Moment bounds for a ligand-bridged pair of ions of spin 1 and 3/2

The cluster has six orbitals and seven electrons, with model parameters in eV:
- ion A: orbitals d₁ and d₂ at ε = −4.4; U = 4, J = 0.8
- ligand L: orbital p at ε = 0; no interaction
- ion B: orbitals d₁, d₂ and d₃ at ε = −6.8; U = 4, J = 0.8
Each atom has Σ εᵢnᵢ + U Σ nᵢ↑nᵢ↓, plus Kanamori's (U − 5J/2)nᵢnⱼ − 2J Sᵢ·Sⱼ + J(c†ᵢ↑c†ᵢ↓cⱼ↓cⱼ↑ + h.c.) for each pair of its orbitals. The hopping −t Σσ (c†ᵢσ cⱼσ + h.c.) has t = 1.2 for A(d₁)–L(p) and B(d₁)–L(p).

E(S) is this finite model's lowest energy with total spin S, measured from −22.8 eV, the rounded minimum without hopping. Do high-degree operators on single atoms or bilinears between atoms give the better lower bound?

Bounds are rounded outwards (lower ones down, upper ones up). Gaps and percentages come from the printed numbers, and those marked ≤ are rounded up.

Writing n(s) for n electrons with spin s, the interacting atoms have these lowest energies at and near their fillings:
- A: 1(1/2) at −4.4; 2(0) at −5.6; 2(1) at −7.2; 3(1/2) at −5.2
- B: 2(0) at −10.4; 2(1) at −12; 3(1/2) at −13.2; 3(3/2) at −15.6; 4(0) at −12; 4(1) at −13.6

Without hopping, a lowest state has 2(1) on A, 2(0) on L and 3(3/2) on B, at −7.2 − 15.6. With it, numerical eigenvectors give E(1/2) ≤ −1.3253, E(3/2) ≤ −1.2377 and E(5/2) ≤ −0.9697. For certified lower bounds we minimize ⟨H⟩ over symmetric moments that make ⟨X†Y⟩ positive semidefinite for X and Y in one list for the whole cluster, in a state annihilated by Σnᵢ − 7, by the total Sᶻ − S and S⁺, and by operators that lead to an impossible sector. The list always has 1, c, c† and the bilinears within each atom.

One route adds the bilinears between atoms, which gives the D, Q and G conditions. The other makes each interacting atom's density matrix positive, and adds the spin-½ parts of its cubic operators c†cc and quintic ones c†c†ccc, with adjoints, in which just one orbital, a hopping one, appears an odd number of times. For example, with A's orbitals numbered in order, the commutator of c₁↑ with that atom's energy is −4.4c₁↑ + 4n₁↓c₁↑ + 1.6n₂↑c₁↑ + 2.4n₂↓c₁↑ − 0.8S⁻₂c₁↓ + 0.8c†₁↓c₂↓c₂↑. Spin dressing adds Sᶻc↑ + S⁻c↓, with an ion's spin and another atom's hopping electron.

constraints | moments for each S | seconds | E(1/2) ≥ | E(3/2) ≥ | E(5/2) ≥ | gap/|E(1/2)|
atomic density matrices | 129, 129, 129 | 0.6 | −1.940 | −1.716 | −0.9698 | 46%
those + cubic | 193, 193, 193 | 0.8 | −1.3475 | −1.2965 | −0.9698 | 1.7%
those + cubic + quintic | 441, 441, 441 | 2.5 | −1.3459 | −1.2924 | −0.9698 | 1.6%
DQG | 170, 170, 170 | 0.5 | −1.3498 | −1.2378 | −0.9698 | 1.8%
DQG + atomic density matrices | 213, 213, 213 | 0.9 | −1.3496 | −1.2378 | −0.9698 | 1.8%
both routes | 493, 493, 493 | 2.8 | −1.3405 | −1.2378 | −0.9698 | 1.1%
both + spin dressing | 648, 648, 648 | 4.3 | −1.3309 | −1.2378 | −0.9698 | 0.42%

For the doublet, which hopping takes down to −1.33 eV, the two routes do about equally well. The trial states put the quartet 87.6 meV above the doublet, and the table proves at least 87.5 meV. These are some uncertified optimal moments for S = 1/2, each rounded on its own, where a hop is Σσ (c†c + h.c.).

mean of | first row | with cubic | DQG | last row | trial state, symmetrized
electrons in A(d₁) | 1.068 | 1.192 | 1.232 | 1.230 | 1.229
electrons in A(d₂) | 1.079 | 1.065 | 1.000 | 1.000 | 1.000
electrons in L(p) | 1.508 | 1.514 | 1.517 | 1.521 | 1.525
electrons in B(d₁) | 1.068 | 1.229 | 1.250 | 1.249 | 1.246
electrons in B(d₂) | 1.139 | 1.000 | 1.000 | 1.000 | 1.000
spin squared on A | 1.816 | 1.626 | 1.659 | 1.669 | 1.673
spin squared on B | 3.146 | 3.296 | 3.255 | 3.263 | 3.271
hop A(d₁)–L(p) | 1.218 | 1.046 | 1.031 | 1.020 | 1.014
hop L(p)–B(d₁) | 1.218 | 1.000 | 1.005 | 0.994 | 0.989
spin product of A and B | −1.950 | −1.959 | −1.949 | −1.964 | −1.971

Scaling every hopping changes the comparison as follows, leaving out S = 5/2 (within 1 meV throughout).

S | factor | E(S) ≤ | with cubic | gap | DQG | gap
1/2 | 0.25 | −0.08967 | −0.08995 | 0.31% | −0.09002 | 0.39%
1/2 | 0.5 | −0.3540 | −0.3576 | 1.0% | −0.3582 | 1.2%
1/2 | 2 | −4.1812 | −4.308 | 3.0% | −4.2189 | 0.90%
1/2 | 4 | −10.7063 | −10.941 | 2.2% | −10.7328 | 0.25%
3/2 | 0.25 | −0.088406 | −0.08921 | 0.91% | −0.088407 | ≤0.01%
3/2 | 0.5 | −0.33884 | −0.3483 | 2.8% | −0.33885 | ≤0.01%
3/2 | 2 | −4.07472 | −4.1591 | 2.1% | −4.07473 | ≤0.01%
3/2 | 4 | −10.64852 | −10.7106 | 0.58% | −10.64853 | ≤0.01%